TM gap above band 3 of a hexagonal photonic crystal of round rods, with plane group p31m

Light in the plane of an infinite crystal obeys −∇²E = (2πν)² εE, for the field perpendicular to the plane, where ν is 1 over the vacuum wavelength. The cell is spanned by two unit vectors 120° apart. With centres in fractional coordinates, ε = 16 in discs of radius 0.07 centred at (1/3, 2/3) and (2/3, 1/3); ε = 16 in discs of radius 0.03 centred at (0, 0.6), (0.4, 0.4) and (0.6, 0); and ε = 1 elsewhere. Bound max ν₃(k) and min ν₄(k) over the Brillouin zone.

Bounds, including that on |k|, are rounded outwards (lower ones down, upper ones up). So are the percentages that bound gap/midgap, which come from the printed bounds on ν.

Wave vectors are listed in the reciprocal basis, so exp(2πi G·r) is periodic for integers G = (h, j), and |G|² = (4/3)[h² + hj + j²]. The discs fill f = 2×π×0.07²/(√3/2) ≈ 0.03555 and 3×π×0.03²/(√3/2) ≈ 0.009795 of the cell. So ε has mean 1.680 and Fourier coefficients 15 × Σ f F S, where F = 2J₁(x)/x at x = 2π|G| × radius, and S is the mean of exp(−2πi G·r) over the centres. These are the first few, with each entry calculated from unrounded values:

G | G² | x | F | S | coefficient
(1, 0) | 4/3 | 0.51, 0.22 | 0.968, 0.994 | −0.5, −0.206 | −0.288
(1, 1) | 4 | 0.88, 0.38 | 0.906, 0.982 | 1, −0.436 + 0.709i | 0.420 + 0.102i
(2, 0) | 16/3 | 1.02, 0.44 | 0.876, 0.976 | −0.5, 0.539 | −0.156
(2, 1) | 28/3 | 1.34, 0.58 | 0.791, 0.959 | −0.5, −0.064 − 0.438i | −0.220 − 0.062i
(3, 0) | 12 | 1.52, 0.65 | 0.737, 0.948 | 1, 0.539 | 0.468
(2, 2) | 16 | 1.76, 0.75 | 0.660, 0.931 | 1, −0.064 − 0.438i | 0.343 − 0.060i
(3, 1) | 52/3 | 1.83, 0.78 | 0.636, 0.925 | −0.5, −0.436 + 0.709i | −0.229 + 0.096i

Write [g] for a function's matrix in the kept plane waves. Ritz's method, with [ε], gives upper bounds. By Cauchy–Schwarz, multiplication by a positive g is at least the operator that is [1/g]⁻¹ on those waves and 0 on the rest. Apply that to g = c − ε, with a constant c > 16. The omitted waves then decouple and see ε = c. So replacing [ε] by c − [1/g]⁻¹ gives lower bounds, so long as each omitted wave has |k + G|² ≥ cν².

Symmetry and time reversal leave 1/12 of the zone, a triangle with corners Γ = (0, 0), M = (1/2, 0) and K = (1/3, 1/3). There |k| ≤ 0.667, so c = (least omitted |G| − 0.667)²/0.96², rounded down, serves up to ν = 0.96. Where a coarse search puts the edges:

waves | next G² | c | ν₃ at Γ | ν₄ at M | time
13 | 16/3 | 2.92 | ≤ 0.852, no lower bound | ≤ 0.882, no lower bound | 5 ms
43 | 52/3 | 13.2 | ≤ 0.790, no lower bound | ≤ 0.863, no lower bound | 9 ms
121 | 48 | 42.5 | [0.753, 0.771] | [0.802, 0.849] | 73 ms
349 | 388/3 | 124 | [0.7647, 0.7677] | [0.8339, 0.8405] | 1.1 s

With 349 waves, the symmetry points and corners have:

k | vacuum ν² | ν₃ | ν₄
Γ | 0, 4/3 (×6) | [0.764, 0.768] | [0.880, 0.890]
M | 1/3 (×2), 1 (×2) | [0.678, 0.682] | [0.833, 0.841]
K | 4/9 (×3), 16/9 (×3) | [0.623, 0.626] | [0.862, 0.869]

The quadratic form is convex in k. So on a triangle, the top Ritz value in the centre's three lowest states is greatest at a corner, and bounds ν₃ from above. Five triangles give ν₃ ≤ 0.7754:

corners | its ν there
Γ, (1/8, 0), (1/12, 1/12) | 0.7754, 0.7607, 0.7593
(1/12, 1/12), (1/4, 0), (1/6, 1/6) | 0.7628, 0.7375, 0.7202
(1/8, 0), (1/4, 0), (1/12, 1/12) | 0.7610, 0.7369, 0.7593
(1/6, 1/6), M, K | 0.7292, 0.7164, 0.6438
(1/4, 0), M, (1/6, 1/6) | 0.7376, 0.6960, 0.7289

For ν₄, take the lower-bound form, replace it by its tangent in k at the centre, and add a large penalty, of rank three, on its own three lowest states there. The least eigenvalue is then at most ν₄², and concave in k, so it's least at a corner. Five triangles give ν₄ ≥ 0.8153:

corners | its ν there
Γ, (1/4, 0), (1/6, 1/6) | 0.8575, 0.8482, 0.8414
(1/6, 1/6), (1/3, 1/12), K | 0.8478, 0.8311, 0.8401
(1/4, 0), M, (1/6, 1/6) | 0.8472, 0.8153, 0.8420
(1/3, 1/12), (5/12, 1/6), K | 0.8273, 0.8457, 0.8478
(1/3, 1/12), M, (5/12, 1/6) | 0.8399, 0.8225, 0.8377

Now bisect the worst cell repeatedly, each half keeping its parent's bound if that is better.

triangles | max ν₃ ≤ | min ν₄ ≥ | gap/midgap ≥ | time
1 + 1 | 0.8848 | 0.7901 | not proved | 0.3 s
5 + 5 | 0.7754 | 0.8153 | 5.0% | 1.8 s
20 + 20 | 0.7677 | 0.8330 | 8.1% | 7.3 s
20 + 80 | 0.7677 | 0.8339 | 8.2% | 24 s

So 0.7677 < ν < 0.8339 has no TM mode. Conversely ν₃ ≥ 0.7647 at Γ and ν₄ ≤ 0.8405 at M, which encloses both edges and limits the ratio to 9.5%. Before rounding, the cutoff's uncertainty in those two levels makes up nearly all of the enclosures' combined width. Those two Ritz states hold 60% and 42% of their electric energy where ε = 16.

TE modes fill this gap: band 2 runs from below 0.565 at M to above 0.959 at Γ.

With 151 waves and other sizes:

radius | max ν₃ | min ν₄
0.055, 0.015 | [0.818, 0.842] | [0.931, 0.961]
0.065, 0.025 | [0.770, 0.792] | [0.838, 0.892]
0.075, 0.035 | [0.726, 0.748] | [0.745, 0.798]
0.085, 0.045 | [0.683, 0.706] | [0.670, 0.708]